What the relaxed density matrices get wrong

Example 1: fluorosilane with its Si–H3, Si–H4 and Si–H5 bonds stretched to 1.95 Å, in 6-31G*

Fluorosilane (FH₃Si, SMILES F[SiH3]), with its Si–H3, Si–H4 and Si–H5 bonds stretched from 1.45 to 1.95 Å. Its nuclei are fixed at these points, in Å:
F 0 1.109 0
Si 0 −0.497 0
H3 0.941 −1.006 1.63
H4 0.941 −1.006 −1.63
H5 −1.883 −1.006 0
We keep 14 electrons in 32 localized RHF/6-31G* orbitals, and freeze 12 core electrons. Filled in Hartree–Fock: 1 = sp(F), 2 = px(F), 3 = pz(F), 4 = σ(F–Si), 5 = σ(Si–H3), 6 = σ(Si–H4), 7 = σ(Si–H5). Empty: 8 = σ*(F–Si), 9 = σ*(Si–H3), 10 = σ*(Si–H4), 11 = σ*(Si–H5). Outer (empty, and beyond the valence shells): 12–20 = s, px, py, pz, dxy, dyz, dz², dxz, dx²−y² on F; 21–29 = s, px, py, pz, dxy, dyz, dz², dxz, dx²−y² on Si; 30 = s on H3; 31 = s on H4; 32 = s on H5.

H is the Hamiltonian in these orbitals, defined by its integrals rounded to doubles, and E₀ is its lowest singlet energy, in this finite basis and not the continuum. Energies are in millihartree, measured from the Hartree–Fock energy, rounded to −389.99631 hartree. Hartree–Fock means the solution that our iterations reach, which need not be the lowest. Bounds are proved, rounding errors included, and other numbers are only computed. The bounds are rounded outwards, and the windows between them come from the printed numbers. A solve can stop short of its optimum, usually by under 0.1 millihartree, so two solves of the same program can differ slightly.

A lower bound L comes from a semidefinite program that writes H − L as a sum of squares, plus terms that vanish at this electron number and spin. The P, Q and G conditions supply the squares O†O in which O is a sum of terms a_p a_q (P), of terms a†_p a†_q (Q), or of terms a†_p a_q and a constant (G). The T2′ condition supplies (C + u)†(C + u) + (C + v)(C + v)†, whose three-body parts cancel. Here C is a sum of cubic terms a†_p a_q a_r, and u and v are sums of single annihilators. The T1 condition supplies C†C + CC† with C a sum of terms a_p a_q a_r. For a singlet, T1 and T2′ each split by the spin of C, into a doublet and a quartet part. The quartet part of T2′ has no u or v, so it is plain T2. The dual program minimizes the energy over one- and two-electron density matrices that give the vanishing terms a zero mean and no allowed square a negative one. No real state need have these relaxed density matrices. A square's mean is a quadratic form in its coefficients, so each condition says that this form's matrix has no negative eigenvalue. To write it, we normal-order the terms with respect to Hartree–Fock, and count distinct products of spin-orbital operators as orthonormal.

An upper bound comes from a trial state, for which we try two or more choices of orbitals and starting point, suggested by a rough solve with the whole T2′ doublet, and keep the most promising. Apart from the bound, we compute the state's second-order perturbation correction, from a random sample of its terms if there are too many to sum. After the rough solve, each solve starts near the trial state's density matrices or from an earlier solution, so a relaxed value that hardly affects the lower bound can stay too close to the trial state's.

A selected-CI trial state of about 1.9 million determinants in localized orbitals gives E₀ ≤ −303.6, and second-order perturbation theory would lower its energy by 3.2. In the tables of lower bounds, each row adds its own conditions to P, Q and G. T2′ there means its doublet part. Some rows restrict the index triples pqr of C, but not u and v. Occupied means filled in Hartree–Fock, and outer orbitals are the empty ones beyond the valence shells. Before the bound comes the lowest eigenvalue of the added matrix at the relaxed density matrices of P, Q and G, in thousandths. A negative eigenvalue is a violation, and any above −0.05 is shown as 0.
conditions | T2′ triples | lowest eigenvalue | E₀ ≥ | window
(a) P, Q and G alone | 0 | – | −376.5 | 72.9
(b) T2 quartet | – | −13.8 | −352.4 | 48.8
(c) T2′ with at most one outer index | 8954 | −38.3 | −324.4 | 20.8
(d) T2′ in full | 32768 | −43.7 | −309.4 | 5.8

To see how each relaxation gets below the truth, we compare its density matrices with the trial state's, which are themselves only approximate. Write H as its Hartree–Fock energy plus the Fock operator and the repulsion, both normal-ordered with respect to Hartree–Fock. The class (pq|rs) holds the repulsion's terms that move one electron from q to p and another from s to r, and their adjoints, where f is a filled spin orbital and e an empty one. These are their means.
part of H | trial state | (a) | (b) | (c) | (d)
Fock operator | 365.9 | 496.8 | 474.7 | 427.9 | 391.5
(fe|fe), double excitations | −582.7 | −730.0 | −682.2 | −628.2 | −598.9
(fe|ef), exchange between a hole and a particle | 101.5 | 141.8 | 129.0 | 117.7 | 106.5
(ff|ee), attraction between a hole and a particle | −365.4 | −868.6 | −736.9 | −487.7 | −399.4
(ff|ff), scattering of two holes | 99.6 | 303.6 | 247.8 | 140.9 | 108.9
(ee|ee), scattering of two particles | 100.2 | 326.2 | 260.7 | 147.9 | 110.5
(ff|fe), a hole making a particle–hole pair | −15.4 | −27.6 | −28.9 | −24.9 | −18.2
(ee|fe), a particle making a particle–hole pair | −7.4 | −18.8 | −16.5 | −17.9 | −10.2
total, before rounding | −303.7 | −376.5 | −352.4 | −324.3 | −309.2

The Fock operator charges for moving electrons. These are the changes in occupation from Hartree–Fock, in thousandths, for some of the orbitals.
orbital | trial state | (a) | (b) | (c) | (d)
1 sp(F) | −19 | −26 | −25 | −19 | −21
2 px(F) | −29 | −47 | −44 | −35 | −32
4 σ(F–Si) | −24 | −32 | −31 | −26 | −26
5 σ(Si–H3) | −74 | −100 | −97 | −91 | −81
8 σ*(F–Si) | 18 | 37 | 36 | 25 | 21
9 σ*(Si–H3) | 69 | 92 | 89 | 79 | 75
12 outer s(F) | 6.1 | 8.7 | 7.7 | 7.5 | 6.4
13 outer px(F) | 13 | 15 | 15 | 15 | 14
16 outer dxy(F) | 4.2 | 6.0 | 5.7 | 5.2 | 4.4
21 outer s(Si) | 2.9 | 5.7 | 5.3 | 4.9 | 3.5
22 outer px(Si) | 3.1 | 5.4 | 5.3 | 5.0 | 3.7
25 outer dxy(Si) | 4.5 | 7.2 | 6.8 | 6.4 | 5.1
30 outer s(H3) | 1.7 | 2.1 | 2.2 | 2.3 | 1.9

Next we sort the amplitudes ⟨a†_a↑ a†_b↓ a_j↓ a_i↑⟩ of the double excitations by their size in the trial state. The entries are the sums of their squares, in thousandths.
size (leaving out those under 0.0003) | number | trial state | (a) | (b) | (c) | (d)
over 0.03 | 6 | 70.4 | 90.3 | 79.4 | 71.6 | 71.6
0.01 to 0.03 | 118 | 31.1 | 55.0 | 42.9 | 35.5 | 33.2
0.003 to 0.01 | 810 | 23.0 | 67.8 | 45.2 | 30.1 | 25.5
0.001 to 0.003 | 2298 | 7.12 | 27.4 | 18.6 | 11.1 | 8.61
0.0003 to 0.001 | 4727 | 1.66 | 12.9 | 7.16 | 3.00 | 2.21

Last, in each class, some of the single means that P, Q and G get most wrong. Each is of a†_p↑ a†_r↓ a_s↓ a_q↑, normal-ordered and in thousandths, and comes after its coefficient (pq|rs) in H.

Double excitations:
p,q,r,s | (pq|rs) | trial state | (a) | (b) | (c) | (d)
5,10,5,11: σ(Si–H3), σ*(Si–H4), σ(Si–H3), σ*(Si–H5) | −6 | 1.7 | 16.4 | 6.7 | 2.5 | 1.9
5,10,6,11: σ(Si–H3), σ*(Si–H4), σ(Si–H4), σ*(Si–H5) | −5 | 9.0 | 26.5 | 16.5 | 10.4 | 10.0
5,8,7,8: σ(Si–H3), σ*(F–Si), σ(Si–H5), σ*(F–Si) | 9 | −9.0 | −22.9 | −18.0 | −11.3 | −9.9
5,10,7,10: σ(Si–H3), σ*(Si–H4), σ(Si–H5), σ*(Si–H4) | 8 | −8.2 | −25.0 | −11.6 | −9.9 | −9.0
7,9,7,10: σ(Si–H5), σ*(Si–H3), σ(Si–H5), σ*(Si–H4) | −6 | 1.7 | 16.4 | 6.7 | 2.5 | 1.8
7,11,7,11: σ(Si–H5), σ*(Si–H5), σ(Si–H5), σ*(Si–H5) | 123 | −148.5 | −167.5 | −157.3 | −149.5 | −149.9

Exchange between a hole and a particle:
p,q,r,s | (pq|rs) | trial state | (a) | (b) | (c) | (d)
2,11,8,4: px(F), σ*(Si–H5), σ*(F–Si), σ(F–Si) | 29 | 1.8 | 3.8 | 2.9 | 2.5 | 2.0
2,11,10,3: px(F), σ*(Si–H5), σ*(Si–H4), pz(F) | 11 | 1.1 | 4.1 | 2.3 | 1.8 | 1.3
3,10,9,3: pz(F), σ*(Si–H4), σ*(Si–H3), pz(F) | −10 | −0.9 | −3.0 | −1.4 | −1.4 | −1.0

Attraction between a hole and a particle:
p,q,r,s | (pq|rs) | trial state | (a) | (b) | (c) | (d)
2,2,11,11: px(F), px(F), σ*(Si–H5), σ*(Si–H5) | 263 | −1.4 | −8.1 | −7.1 | −2.4 | −1.8
5,5,8,8: σ(Si–H3), σ(Si–H3), σ*(F–Si), σ*(F–Si) | 280 | −1.1 | −9.7 | −7.5 | −2.5 | −1.5
5,5,9,9: σ(Si–H3), σ(Si–H3), σ*(Si–H3), σ*(Si–H3) | 444 | −27.3 | −39.5 | −35.9 | −30.5 | −28.9
7,7,9,9: σ(Si–H5), σ(Si–H5), σ*(Si–H3), σ*(Si–H3) | 249 | −2.8 | −15.3 | −9.9 | −4.2 | −3.4

Scattering of two holes:
p,q,r,s | (pq|rs) | trial state | (a) | (b) | (c) | (d)
6,6,6,6: σ(Si–H4), σ(Si–H4), σ(Si–H4), σ(Si–H4) | 487 | 30.2 | 42.7 | 36.7 | 32.3 | 31.2
6,6,7,7: σ(Si–H4), σ(Si–H4), σ(Si–H5), σ(Si–H5) | 228 | 3.2 | 19.5 | 13.1 | 7.0 | 4.3

Scattering of two particles:
p,q,r,s | (pq|rs) | trial state | (a) | (b) | (c) | (d)
8,8,8,8: σ*(F–Si), σ*(F–Si), σ*(F–Si), σ*(F–Si) | 380 | 2.9 | 10.9 | 7.9 | 4.3 | 3.4
8,8,10,10: σ*(F–Si), σ*(F–Si), σ*(Si–H4), σ*(Si–H4) | 300 | 0.7 | 6.6 | 4.9 | 1.4 | 1.0
10,10,10,10: σ*(Si–H4), σ*(Si–H4), σ*(Si–H4), σ*(Si–H4) | 439 | 26.6 | 38.5 | 32.9 | 28.5 | 27.9
10,10,11,11: σ*(Si–H4), σ*(Si–H4), σ*(Si–H5), σ*(Si–H5) | 268 | 2.7 | 13.2 | 8.1 | 3.9 | 3.3

A hole making a particle–hole pair:
p,q,r,s | (pq|rs) | trial state | (a) | (b) | (c) | (d)
6,7,6,10: σ(Si–H4), σ(Si–H5), σ(Si–H4), σ*(Si–H4) | 17 | 0.1 | 2.0 | 0.8 | −0.2 | 0.3
7,7,7,11: σ(Si–H5), σ(Si–H5), σ(Si–H5), σ*(Si–H5) | −52 | 2.6 | 5.5 | 4.8 | 4.3 | 3.0

A particle making a particle–hole pair:
p,q,r,s | (pq|rs) | trial state | (a) | (b) | (c) | (d)
2,11,10,11: px(F), σ*(Si–H5), σ*(Si–H4), σ*(Si–H5) | −1 | −0.1 | −1.4 | −0.6 | −0.4 | −0.2
3,9,10,9: pz(F), σ*(Si–H3), σ*(Si–H4), σ*(Si–H3) | 0 | 0.2 | 1.4 | 0.6 | 0.4 | 0.3
5,8,10,8: σ(Si–H3), σ*(F–Si), σ*(Si–H4), σ*(F–Si) | 6 | −0.6 | −2.5 | −1.9 | −1.0 | −0.9
6,9,11,8: σ(Si–H4), σ*(Si–H3), σ*(Si–H5), σ*(F–Si) | 5 | −0.2 | −1.8 | −0.9 | −0.4 | −0.4

With P, Q and G alone, 13 of the 24 errors here that have a nonzero coefficient lower the energy. Over whole classes, that relaxation's errors are 130.9 in the Fock operator, −147.3 in the double excitations, 40.3 in the exchange, −503.2 + 204.0 + 226.0 = −73.2 in the attraction and scattering together, and −12.2 − 11.4 = −23.6 in the last two classes.

Example 2: the molecule C₂H₃OPS (SMILES CP1OC1=S) with its P–C4 bond stretched to 2.20 Å, in the valence orbitals of 6-31G

The definitions and methods carry over from above, with every symbol now referring to this example.

The molecule C₂H₃OPS (SMILES CP1OC1=S, with its heavy atoms numbered from the left), with its P–C4 bond stretched from 1.80 to 2.20 Å. Its nuclei are fixed at these points, in Å:
C1 −0.302 1.089 −1.935
P 0.731 −0.299 −1.277
O −0.639 −1.054 −0.206
C4 −0.181 −0.356 0.724
S −0.093 0.276 2.145
H6 −0.596 1.786 −1.151
H7 0.317 1.614 −2.66
H8 −1.186 0.7 −2.438
We keep 28 electrons in 23 localized RHF/6-31G valence orbitals, freeze 26 core electrons and leave out everything beyond the span of the intrinsic atomic orbitals (built on a minimal ANO-RCC basis). Filled in Hartree–Fock: 1 = σ(C1–P), 2 = σ(C1–H6), 3 = σ(C1–H7), 4 = σ(C1–H8), 5 = s(P), 6 = σ(P–O), 7 = p(P) + sp(C4), 8 = sp(O), 9 = σ(O–C4), 10 = π(O–C4), 11 = σ(C4–S), 12 = π(C4–S), 13 = π′(C4–S), 14 = s(S). Empty: 15 = σ*(C1–P), 16 = σ*(C1–H6), 17 = σ*(C1–H7), 18 = σ*(C1–H8), 19 = σ*(P–O), 20 = σ*(P–C4–S), 21 = σ*(O–C4), 22 = π*(O–C4–S), 23 = σ*(C4–S).

Energies are in millihartree, measured from the Hartree–Fock energy, rounded to −890.33342 hartree.

A selected-CI trial state of about 2 million determinants in localized orbitals gives E₀ ≤ −272.8, and second-order perturbation theory would lower its energy by 1.0. Occupied means filled in Hartree–Fock.
conditions | T2′ triples | lowest eigenvalue | E₀ ≥ | window
(a) P, Q and G alone | 0 | – | −356.0 | 83.2
(b) T2 quartet | – | −13.9 | −322.9 | 50.1
(c) T2′ with p empty and q and r occupied, or the reverse | 2898 | −27.6 | −324.5 | 51.7
(d) T2′ with at least one index occupied | 11438 | −46.0 | −280.1 | 7.3
(e) T2′ in full | 12167 | −54.7 | −277.8 | 5.0

part of H | trial state | (a) | (b) | (c) | (d) | (e)
Fock operator | 350.5 | 501.2 | 469.9 | 491.9 | 382.0 | 372.9
(fe|fe), double excitations | −520.6 | −686.2 | −621.4 | −609.7 | −536.0 | −531.9
(fe|ef), exchange between a hole and a particle | 116.9 | 175.5 | 153.9 | 176.2 | 123.9 | 121.0
(ff|ee), attraction between a hole and a particle | −407.1 | −1154.4 | −953.9 | −1063.6 | −458.7 | −439.9
(ff|ff), scattering of two holes | 119.1 | 437.6 | 340.6 | 398.1 | 134.5 | 127.4
(ee|ee), scattering of two particles | 110.4 | 431.4 | 344.4 | 396.9 | 124.6 | 119.4
(ff|fe), a hole making a particle–hole pair | −28.6 | −37.9 | −30.6 | −64.0 | −32.1 | −30.7
(ee|fe), a particle making a particle–hole pair | −13.5 | −23.0 | −25.8 | −50.3 | −18.1 | −15.8
total, before rounding | −272.9 | −356.0 | −322.8 | −324.4 | −279.9 | −277.7

These are the changes in occupation from Hartree–Fock, in thousandths, for some of the orbitals.
orbital | trial state | (a) | (b) | (c) | (d) | (e)
1 σ(C1–P) | −28 | −42 | −38 | −40 | −30 | −30
2 σ(C1–H6) | −23 | −32 | −30 | −30 | −24 | −24
5 s(P) | −20 | −36 | −34 | −36 | −23 | −23
6 σ(P–O) | −47 | −60 | −59 | −63 | −51 | −50
7 p(P) + sp(C4) | −70 | −115 | −108 | −128 | −84 | −77
8 sp(O) | −8 | −14 | −13 | −14 | −10 | −9
9 σ(O–C4) | −22 | −28 | −27 | −27 | −23 | −23
10 π(O–C4) | −35 | −54 | −50 | −55 | −38 | −38
11 σ(C4–S) | −25 | −33 | −32 | −32 | −27 | −27
12 π(C4–S) | −52 | −70 | −68 | −71 | −56 | −56
13 π′(C4–S) | −27 | −45 | −43 | −48 | −33 | −30
14 s(S) | −8 | −12 | −12 | −12 | −9 | −9
15 σ*(C1–P) | 34 | 48 | 48 | 52 | 38 | 36
16 σ*(C1–H6) | 22 | 31 | 28 | 28 | 24 | 23
19 σ*(P–O) | 55 | 104 | 99 | 98 | 65 | 61
20 σ*(P–C4–S) | 105 | 142 | 136 | 167 | 119 | 114
21 σ*(O–C4) | 31 | 40 | 40 | 40 | 34 | 33
22 π*(O–C4–S) | 88 | 133 | 123 | 131 | 97 | 94
23 σ*(C4–S) | 32 | 46 | 44 | 44 | 36 | 34

Next we sort the amplitudes ⟨a†_a↑ a†_b↓ a_j↓ a_i↑⟩ of the double excitations by their size in the trial state.
size (leaving out those under 0.0003) | number | trial state | (a) | (b) | (c) | (d) | (e)
over 0.03 | 26 | 104 | 154 | 132 | 145 | 107 | 106
0.01 to 0.03 | 124 | 31.8 | 64.5 | 52.6 | 48.3 | 34.5 | 33.7
0.003 to 0.01 | 467 | 14.2 | 69.6 | 35.0 | 30.9 | 16.6 | 15.9
0.001 to 0.003 | 1188 | 3.84 | 33.1 | 15.0 | 9.87 | 4.87 | 4.63
0.0003 to 0.001 | 2138 | 0.70 | 16 | 5.6 | 2.7 | 1.0 | 0.96

Last, in each class, some of the single means that P, Q and G get most wrong.

Double excitations:
p,q,r,s | (pq|rs) | trial state | (a) | (b) | (c) | (d) | (e)
1,18,2,17: σ(C1–P), σ*(C1–H8), σ(C1–H6), σ*(C1–H7) | −10 | 5.1 | 32.5 | 14.5 | 8.1 | 5.7 | 5.6
1,16,3,18: σ(C1–P), σ*(C1–H6), σ(C1–H7), σ*(C1–H8) | −10 | 5.0 | 31.1 | 14.9 | 7.8 | 5.6 | 5.5
1,16,4,17: σ(C1–P), σ*(C1–H6), σ(C1–H8), σ*(C1–H7) | −10 | 5.1 | 31.8 | 14.6 | 8.0 | 5.7 | 5.5
2,15,4,17: σ(C1–H6), σ*(C1–P), σ(C1–H8), σ*(C1–H7) | −10 | 5.2 | 29.3 | 14.7 | 8.0 | 5.8 | 5.7
5,15,5,15: s(P), σ*(C1–P), s(P), σ*(C1–P) | 42 | −27.9 | −52.6 | −44.2 | −44.2 | −30.1 | −29.0
7,20,7,20: [p(P) + sp(C4)], σ*(P–C4–S), [p(P) + sp(C4)], σ*(P–C4–S) | 97 | −129.1 | −156.9 | −145.5 | −164.6 | −131.7 | −130.4
13,23,13,23: π′(C4–S), σ*(C4–S), π′(C4–S), σ*(C4–S) | 24 | −17.5 | −45.7 | −35.3 | −30.6 | −20.2 | −18.9

Exchange between a hole and a particle:
p,q,r,s | (pq|rs) | trial state | (a) | (b) | (c) | (d) | (e)
7,19,19,7: [p(P) + sp(C4)], σ*(P–O), σ*(P–O), [p(P) + sp(C4)] | 17 | −1.1 | −7.3 | −3.1 | −6.2 | −1.7 | −1.5
7,22,22,7: [p(P) + sp(C4)], π*(O–C4–S), π*(O–C4–S), [p(P) + sp(C4)] | 9 | −0.2 | 5.9 | 2.0 | 3.4 | 0.8 | 0.5

Attraction between a hole and a particle:
p,q,r,s | (pq|rs) | trial state | (a) | (b) | (c) | (d) | (e)
7,7,19,19: [p(P) + sp(C4)], [p(P) + sp(C4)], σ*(P–O), σ*(P–O) | 343 | −5.8 | −27.4 | −20.1 | −22.8 | −8.6 | −7.3
7,7,20,20: [p(P) + sp(C4)], [p(P) + sp(C4)], σ*(P–C4–S), σ*(P–C4–S) | 356 | −22.1 | −40.8 | −37.2 | −44.1 | −24.9 | −24.2
10,10,19,19: π(O–C4), π(O–C4), σ*(P–O), σ*(P–O) | 346 | −1.9 | −15.8 | −10.7 | −13.3 | −2.2 | −2.3

Scattering of two holes:
p,q,r,s | (pq|rs) | trial state | (a) | (b) | (c) | (d) | (e)
6,6,7,7: σ(P–O), σ(P–O), [p(P) + sp(C4)], [p(P) + sp(C4)] | 318 | 4.7 | 12.9 | 10.3 | 12.1 | 5.8 | 5.5
7,7,7,7: [p(P) + sp(C4)], [p(P) + sp(C4)], [p(P) + sp(C4)], [p(P) + sp(C4)] | 405 | 21.6 | 38.0 | 31.5 | 43.0 | 24.1 | 22.6

Scattering of two particles:
p,q,r,s | (pq|rs) | trial state | (a) | (b) | (c) | (d) | (e)
19,19,20,20: σ*(P–O), σ*(P–O), σ*(P–C4–S), σ*(P–C4–S) | 295 | 7.0 | 26.6 | 24.9 | 21.5 | 8.6 | 8.6
19,19,22,22: σ*(P–O), σ*(P–O), π*(O–C4–S), π*(O–C4–S) | 248 | 3.1 | 27.1 | 23.3 | 24.0 | 6.0 | 4.0
20,20,20,20: σ*(P–C4–S), σ*(P–C4–S), σ*(P–C4–S), σ*(P–C4–S) | 415 | 26.4 | 43.1 | 39.9 | 46.0 | 28.4 | 28.3

A hole making a particle–hole pair:
p,q,r,s | (pq|rs) | trial state | (a) | (b) | (c) | (d) | (e)
5,15,7,7: s(P), σ*(C1–P), [p(P) + sp(C4)], [p(P) + sp(C4)] | −7 | 0.2 | −2.8 | −0.8 | −4.0 | 0.1 | 0.2
7,7,7,20: [p(P) + sp(C4)], [p(P) + sp(C4)], [p(P) + sp(C4)], σ*(P–C4–S) | 5 | −6.4 | −10.6 | −10.2 | −13.4 | −7.8 | −7.2

A particle making a particle–hole pair:
p,q,r,s | (pq|rs) | trial state | (a) | (b) | (c) | (d) | (e)
1,22,20,19: σ(C1–P), π*(O–C4–S), σ*(P–C4–S), σ*(P–O) | 0 | 0.0 | 4.3 | 0.3 | 1.0 | 0.0 | 0.1
7,20,20,20: [p(P) + sp(C4)], σ*(P–C4–S), σ*(P–C4–S), σ*(P–C4–S) | −79 | 5.5 | 9.5 | 9.5 | 12.6 | 7.2 | 6.7
7,22,22,20: [p(P) + sp(C4)], π*(O–C4–S), π*(O–C4–S), σ*(P–C4–S) | −11 | 1.4 | 6.5 | 4.5 | 6.5 | 2.3 | 2.2

With P, Q and G alone, 14 of the 21 errors here that have a nonzero coefficient lower the energy. Over whole classes, that relaxation's errors are 150.7 in the Fock operator, −165.6 in the double excitations, 58.6 in the exchange, −747.3 + 318.5 + 321.0 = −107.8 in the attraction and scattering together, and −9.3 − 9.5 = −18.8 in the last two classes.